Lower bounds from smaller clusters, for a biexciton with hole masses 1.25 and 1 and electron masses 1.25 and 1

Four point charges move in continuous three-dimensional space, with H = Σ pᵢ²/2mᵢ + Σᵢ<ⱼ qᵢqⱼ/rᵢⱼ and ħ = 1. Particles 1 to 4 have charges +1, −1, +1, −1 and masses 1.25, 1.25, 1, 1. E is the bottom of the spectrum, at zero total momentum. Labels such as 12 name groups of particles. Bound E by splitting H.

Bounds are rounded outwards (lower ones down, upper ones up). Gaps, and percentages of them, come from the printed numbers.

If H is split into pieces, E is at least the sum of their ground energies. An attraction −g/r with kinetic energy νk²/2, where the momentum k is conjugate to the separation, has the ground energy −g²/(2ν). An isolated pair has ν = 1/mᵢ + 1/mⱼ:
attracting pairs | g | ν | energy alone
12 | 1 | 1.6 | −0.3125
14, 23 | 1 | 1.8 | −5/18
34 | 1 | 2 | −0.25

Drop the repulsions (13, 24) and divide each particle's kinetic energy equally among its attractions. Rounded down, the pairs get ν₁₂ = 0.8; ν₁₄ = ν₂₃ = 0.9; ν₃₄ = 1, so E ≥ −½[1/0.8 + 2 × 1/0.9 + 1/1] ≥ −2.2362. Better, particle 1 gives 0.56 to 12 and 0.44 to 14; 2 gives 0.56 to 12 and 0.44 to 23; 3 gives 0.55 to 23 and 0.45 to 34; 4 gives 0.55 to 14 and 0.45 to 34. Then ν₁₂ = 0.896; ν₁₄ = ν₂₃ = 0.902; ν₃₄ = 0.9, and E ≥ −½[1/0.896 + 2 × 1/0.902 + 1/0.9] ≥ −2.2223.

At zero total momentum p₁ can be eliminated, and any combination Σcₙpₙ with cⱼ − cᵢ = 1 (and c₁ = 0) is conjugate to the separation of i and j. A semidefinite program picks
k₁₂ = p₂ + 0.595p₃ + 0.405p₄, ν₁₂ = 1.23
k₁₄ = 0.358p₂ + 0.53p₃ + p₄, ν₁₄ = 1.308
k₂₃ = −0.358p₂ + 0.642p₃ + 0.172p₄, ν₂₃ = 1.308
k₃₄ = −0.151p₂ − 0.576p₃ + 0.424p₄, ν₃₄ = 1.376
To three decimals, Σνk² is 1.597p₂² + 1.799p₃² + 1.796p₄² + 1.598p₂·p₃ + 1.596p₂·p₄ + 1.596p₃·p₄, and twice the kinetic energy is 1.6p₂² + 1.8p₃² + 1.8p₄² + 1.6p₂·p₃ + 1.6p₂·p₄ + 1.6p₃·p₄. Unrounded, the latter minus the former is positive semidefinite. So E ≥ −½[1/1.23 + 2 × 1/1.308 + 1/1.376] ≥ −1.5345.

A triple can also keep part of a repulsion. Each takes a positive part of the kinetic form, which fixes its three ν (rounded here, with their shares of the isolated values; the rest of each is spent in triples that lack that pair). Its energy is at least inf (hφ)/φ for its Hamiltonian h and any φ > 0 (Barta). Here log φ is a polynomial of 255 terms in compactified distances, and Bernstein expansions verify the infimum. With optimized shares:
124 (and likewise 123): potential −0.5/r₁₂ − 0.57/r₁₄ + 0.56/r₂₄, with ν₁₂ = 0.7831 (49%), ν₁₄ = 0.9527 (53%), ν₂₄ = 0.1309 (7.3%). Its pair 14 alone would have −0.1705, and the triple is above −0.17823.
234 (and likewise 134): potential −0.43/r₂₃ − 0.5/r₃₄ + 0.44/r₂₄, with ν₂₃ = 0.7876 (44%), ν₃₄ = 0.9580 (48%), ν₂₄ = 0.0965 (5.4%). Its pair 34 alone would have −0.1305, and the triple is above −0.14549.
So E ≥ −2 × 0.17823 − 2 × 0.14549 ≥ −0.6475.

Alternatively, keep all six forces. At each distance R of its nuclei, a hydrogen molecule's electrons lie above the clamped curve W(R), which includes 1/R and is bounded below separately. Let −ε(s) be the resulting lower bound on the nuclear motion sk²/2 + W, so that ε(0) = 1.1746. Let 2 and 4 play the molecule's electrons, with an inverse mass of at least a = 0.8, and keep only the relative motion of 1 and 3, whose inverse masses, rounded down, add up to ν = 1.8. Scaling gives s = ν/a ≥ 2.2, and E ≥ −ε/a = −1.0118/0.8 ≥ −1.2648. Better, give a share θ of the whole potential to this molecule, with a = 0.8, and the rest to a second, of opposite charges, in which 1 and 3 play the electrons, with inverse mass b = 0.8. What is left lets the nuclei vibrate with s = (1.8 − 2b)/a ≥ 0.25 and (1.8 − 2a)/b ≥ 0.25. So E ≥ −1.0509θ²/a − 1.0509(1 − θ)²/b, whose maximum, near θ = 0.500, is at least −0.6569. The value ε = 1.0118 isn't set by the well, but is all that is proved about W beyond R = 170.

From above, 200 correlated Gaussians give E ≤ −0.5771, in ball arithmetic. Relative to that energy:
pieces | E ≥ | gap | seconds
pairs, equal shares | −2.2362 | 287% | –
pairs, tuned shares | −2.2223 | 285% | –
pairs, mixed momenta | −1.5345 | 166% | 0.05
triples | −0.6475 | 12% | 74
one hydrogen molecule | −1.2648 | 119% | –
two hydrogen molecules | −0.6569 | 14% | –
Thus −0.6475 ≤ E ≤ −0.5771, from the row for triples. Triples close 93% of the gap that pairs leave.

The rest is uncertified. The triples' own trial energies add up to −0.6440, so up to about 5.0% of their gap comes from bounding them, and the rest from the splitting. With the repulsions dropped, the best triples would give about −1.49. In the Gaussian state the repulsion is 0.492 (13, 24), or 51% of the pairs' gap of 0.9574. Each triple's mean in that state exceeds its bound. The last column is the loss, relative to |E|, of the best splitting without that triple and its copies.
triple | mean | excess, over all copies | loss without it
124 (×2) | −0.16054 | 0.03538 | 53%
234 (×2) | −0.12805 | 0.03488 | 46%

The relaxations' optimal ⟨1/r⟩, beside the Gaussian state's:
pairs | coupling | pairs' optimum | triples' optimum | Gaussians
12 | −1 | 0.813 | 0.48 | 0.473
13, 24 | +1 | dropped | 0.24 | 0.246
14, 23 | −1 | 0.765 | 0.43 | 0.389
34 | −1 | 0.727 | 0.41 | 0.394